Charge transfer with four strictly correlated electrons on 11 sites of a square lattice

A finite lattice model has four electrons, at most one per site. The sites are A (0,0), B (1,0), C (2,0), D (0,1), E (1,1), F (2,1), G (3,1), H (1,2), J (2,2), K (1,3), L (2,3):

  A B C
  D E F G
    H J
    K L

The gate-screened pair energy 100(1/r − 1/√(r² + 36)) is rounded to w = 84, 54, 34, 29, 20, 18, 17, 13 at squared distances r² = 1, 2, 4, 5, 8, 9, 10, 13. For 0 ≤ x ≤ 0.7 the mean occupations are ρ = A x, B 0.7 − x, C 0.1 + x, D 0.2, E 0.3, F 0.5, G 0.8 − x, H 0.5, J 0.3, K 0.2, L 0.4. A plan is a mixture of configurations (lists of occupied sites) with these means, and V(x) is the least mean repulsion of any plan.

The pair energies are
   B  C  D  E  F  G  H  J  K  L
A 84 34 84 54 29 17 29 20 17 13
B    84 54 84 54 29 34 29 18 17
C       29 54 84 54 29 34 17 18
D          84 34 18 54 29 29 20
E             84 34 84 54 34 29
F                84 54 84 29 34
G                   29 54 20 29
H                      84 84 54
J                         54 84
K                            84

Lower bounds. For a potential u on the sites, let c be the least of repulsion minus summed u over the 330 configurations. Averaging over a plan gives V(x) ≥ c + Σ u_i ρ_i(x), a line of slope u_A + u_C − u_B − u_G. Each u below is optimal at the stated x, and a configuration that attains c is in brackets.
1. At x = 0, u = (0, 48.5, 44.5, 28.5, 97, 114, 59, 67, 81.5, 17, 22) has c = 233 − 237.5 = −4.5 (AEGJ) and Σuρ = 247.55 − 63x, so V ≥ 243.05 − 63x.
2. At x = 0.7, u = (6, 40, 46, 19, 77, 82, 15, 53, 49, 3, 0) has c = 250 − 178 = 72 (ACEJ) and Σuρ = 154.3 − 3x, so V ≥ 226.3 − 3x.
3. Lines 1 and 2 cross at x ≈ 0.28, where u = (4, 39, 44, 20, 75, 94, 30, 54, 64, 4, 0) has c = 192 − 132 = 60 (ACGH) and Σuρ = 176.2 − 21x, so V ≥ 236.2 − 21x.
4. Lines 1 and 3 cross at x ≈ 0.16, where u = (0, 42, 47, 22, 84, 110, 55, 63, 80, 13, 18) has c = 233 − 219 = 14 (AEGJ) and Σuρ = 228 − 50x, so V ≥ 242 − 50x.
5. Lines 2 and 3 cross at x = 0.55, where u = (6, 40, 46, 19, 77, 96, 29, 53, 63, 3, 0) has c = 250 − 192 = 58 (ACEJ) and Σuρ = 176.7 − 17x, so V ≥ 234.7 − 17x.
6. Lines 1 and 4 cross at x ≈ 0.08, where u = (0, 44, 49, 26, 90, 114, 59, 69, 86, 17, 22) has c = 233 − 235 = −2 (AEGJ) and Σuρ = 244.6 − 54x, so V ≥ 242.6 − 54x.
7. Lines 3 and 5 cross at x ≈ 0.38, where u = (3, 37, 43, 19, 74, 93, 29, 53, 63, 3, 0) has c = 192 − 128 = 64 (ACGH) and Σuρ = 171.9 − 20x, so V ≥ 235.9 − 20x.

Upper bounds. At both ends, and wherever the highest line changes, a plan attains it:
x = 0: 0.25 BFGH + 0.2 BFHL + 0.15 BDGJ + 0.15 EGJK + 0.1 CEGL + 0.05 BEGL + 0.05 BGHL + 0.05 DFGK costs 0.25·284 + 0.2·247 + 0.15·213 + 0.15·250 + 0.1·218 + 0.05·222 + 0.05·192 + 0.05·214 = 243.05.
Lines 1 and 6, x = 0.45/9 = 0.05: 0.25 BFHL + 0.2 BFGH + 0.15 BDGJ + 0.1 CEGL + 0.1 EGJK + 0.05 AEGJ + 0.05 BGHL + 0.05 CEGK + 0.05 DFGK costs 0.25·247 + 0.2·284 + 0.15·213 + 0.1·218 + 0.1·250 + 0.05·233 + 0.05·192 + 0.05·213 + 0.05·214 = 239.9.
Lines 6 and 4, x = 0.6/4 = 0.15: 0.35 BFHL + 0.15 AEGJ + 0.15 CEGK + 0.1 BFGH + 0.1 CDGJ + 0.05 BDGJ + 0.05 BGHL + 0.05 DFGK costs 0.35·247 + 0.15·233 + 0.15·213 + 0.1·284 + 0.1·218 + 0.05·213 + 0.05·192 + 0.05·214 = 234.5.
Lines 4 and 3, x = 5.8/29 = 0.2: 0.4 BFHL + 0.2 CEGK + 0.1 AEGJ + 0.1 AFGH + 0.1 BDGJ + 0.1 CDGJ costs 0.4·247 + 0.2·213 + 0.1·233 + 0.1·242 + 0.1·213 + 0.1·218 = 232.
Lines 3 and 7, x = 0.3: 0.4 BFHL + 0.2 AEGJ + 0.1 ACGH + 0.1 CDFK + 0.1 CDGJ + 0.1 CEGK costs 0.4·247 + 0.2·233 + 0.1·192 + 0.1·222 + 0.1·218 + 0.1·213 = 229.9.
Lines 7 and 5, x = 1.2/3 = 0.4: 0.3 BFHL + 0.2 ACGH + 0.2 AEGJ + 0.1 CDFK + 0.1 CDFL + 0.1 CEJK costs 0.3·247 + 0.2·192 + 0.2·233 + 0.1·222 + 0.1·219 + 0.1·247 = 227.9.
Lines 5 and 2, x = 8.4/14 = 0.6: 0.2 ACGH + 0.2 AFHL + 0.2 CEJK + 0.1 ACEJ + 0.1 ACFH + 0.1 BDFL + 0.1 CDFL costs 0.2·192 + 0.2·213 + 0.2·247 + 0.1·250 + 0.1·259 + 0.1·213 + 0.1·219 = 224.5.
x = 0.7: 0.2 ACEJ + 0.2 AFHL + 0.1 ACFH + 0.1 ACGH + 0.1 ACHL + 0.1 CDFK + 0.1 CDFL + 0.1 CEJK costs 0.2·250 + 0.2·213 + 0.1·259 + 0.1·192 + 0.1·177 + 0.1·222 + 0.1·219 + 0.1·247 = 224.2.
Mixing neighbouring plans attains it in between, so V is exact throughout. Its greatest sag below its end-to-end chord is 5.66, and relative to that the largest gap was 86% with 2 lines, 19% with 3, 12% with 4, 4.9% with 5 and 1.3% with 6.

At a kink two potentials are optimal, so their difference stops a combination of counts n from fluctuating:
x | slope | in every optimal plan
0.05 | −63 → −54 | 9n(CJ) + 4n(H) − 5n(D) − 9n(B) − 14n(E) = −5
0.15 | −54 → −50 | 2n(A) + n(BC) − n(EHJ) = 0
0.2 | −50 → −21 | 13n(A) + 7n(D) + 6n(BC) − 7n(FJ) − 9n(L) − 16n(G) = −10, and also n(GL) = 1
0.3 | −21 → −20 | n(L) − n(B) = 0
0.4 | −20 → −17 | n(ABCEF) = 2
0.6 | −17 → −3 | n(FGJ) = 1
For any bias b between −50 and −21, V(x) − bx is least at x = 0.2.